The one-dimensional soft-Coulomb model of H₃⁺

Two electrons on a continuous line repel by w(r) = 1/√(r² + 0.5625), in atomic units. Fixed nuclei of charges 1, 1 and 1 at x = −4, 0 and 4 attract each with v(x) = −1/√((x + 4)² + 0.5625) − 1/√(x² + 0.5625) − 1/√((x − 4)² + 0.5625). E is the lowest triplet, and E′ the second triplet. Nuclear repulsion is not included.

Bounds, including those on v, orbital energies and Onsager's cost, are rounded outwards (lower ones down, upper ones up). Gaps come from the printed numbers.

Cutting the line at ±11 with Neumann conditions can only lower E, and v ≥ −0.300 outside. With one or two electrons out there, their repulsion dropped and the rest bounded as below, the energy is at least −1.389 − 0.300 = −1.689 or −2 × 0.300 = −0.600. So a lower bound for |x| < 11 holds on the whole line, up to −1.689.

At the nuclei, v(0) = −1/√16.5625 − 4/3 − 1/√16.5625 = −1.825 and v(4) = −1/√64.5625 − 1/√16.5625 − 4/3 = −1.704. Inside the cuts, orbitals 1 to 4 have energies of at least −1.389, −1.250, −1.200, −0.793. Dropping w gives E ≥ −1.389 − 1.250 = −2.639.

Onsager: w is positive definite, so the two electrons with countercharges 0.5, 0.5 and 0.5 at −4, 0 and 4 have energy ≥ 0, self-terms included. In place of their repulsion, v becomes −0.5/√((x + 4)² + 0.5625) − 0.5/√(x² + 0.5625) − 0.5/√((x − 4)² + 0.5625), at a cost of ½(2 + 0.5² + 0.5² + 0.5²)w(0) + 0.5w(4) + 0.25w(8) ≤ 1.988. The new levels inside the cuts give E ≥ −0.667 − 0.570 − 1.988 = −3.225, worse than dropping w.

A preliminary trial state gives E ≤ −2.41. Bazley's inequality w ≥ P[P(w + c)⁻¹P]⁻¹P − c holds for any projection P and shift c > 0. If P keeps the orbital products with energy under the cutoff −2.41 + c, all others stay at or above −2.41, and a finite matrix gives the bound. For the orbitals (1,2) alone, ⟨w⟩ ≈ 0.347 − 0.082 ≈ 0.265 would become 1/1.8395 − 0.3 ≈ 0.244 at c = 0.3. The cutoff −2.11 keeps (1,2), (1,3), (1,4) and (2,3), where 1/(w + 0.3) ≈ [[1.840, 0, −0.128, 0.229], [0, 1.768, 0, 0], [−0.128, 0, 1.576, −0.016], [0.229, 0, −0.016, 2.176]]. From unrounded entries and orbital energies, H becomes [[−2.3846, 0, 0.0443, −0.0579], [0, −2.3225, 0, 0], [0.0443, 0, −1.8426, −4×10⁻⁵], [−0.0579, 0, −4×10⁻⁵, −2.2836]], which gives −2.414. The final trial state's main configurations in the first eight orbitals have these uncertified weights.
orbitals | energy | in that matrix's lowest state | in the final trial state
(1,2) | −1.389 − 1.250 = −2.639 | 0.8308 | 0.8220
(2,3) | −1.250 − 1.200 = −2.450 | 0.1642 | 0.1709
(1,4) | −1.389 − 0.793 = −2.182 | 0.0050 | 0.0050
(3,4) | −1.200 − 0.793 = −1.993 | left out | 0.0017
all others | – | under 0.0005 | 0.0004

Rayleigh–Ritz with walls at ±11 gives upper bounds, and gaps are relative to w's effect, 0.226.
c | cutoff | Neumann states | lower | upper | gap | time
0.3 | −2.11 | 4 | −2.4138 | −2.4110 | 1.2% | 30 ms
0.7 | −1.71 | 11 | −2.41310 | −2.41256 | 0.24% | 30 ms
1.5 | −0.91 | 35 | −2.412970 | −2.412887 | 0.037% | 40 ms
3 | 0.59 | 94 | −2.412951 | −2.412937 | 0.0062% | 40 ms
So −2.412951 ≤ E ≤ −2.412937. The trial state has ⟨w⟩ ≈ 0.189 and largest natural occupations 0.995, 0.995, 0.005, 0.005, with 0.75, 0.50 and 0.75 electrons nearest to x = −4, 0 and 4.

The same method encloses the other state.
state | bound without w (inside the cuts) | main orbitals and weight | lower | upper | minus E
second triplet | −2.589 | (1,3), 98% | −2.3209405 | −2.3209381 | [0.0919965, 0.0920129]

Moving the three nuclei gives:
spacings | nuclear repulsion | that plus E | E′ − E
3, 3 | 2w(3) + w(6) = 0.8121 | [−1.88377, −1.88376] | [0.20956, 0.20958]
3.5, 3.5 | 2w(3.5) + w(7) = 0.7008 | [−1.83708, −1.83707] | [0.14059, 0.14061]
4, 4 | 2w(4) + w(8) = 0.6158904 | [−1.797061, −1.797046] | [0.0919965, 0.0920129]
4.5, 4.5 | 2w(4.5) + w(9) = 0.5491 | [−1.76622, −1.76621] | [0.05905, 0.05907]
5.5, 5.5 | 2w(5.5) + w(11) = 0.4510 | [−1.72877, −1.72876] | [0.02345, 0.02347]
The total rises at each step outwards.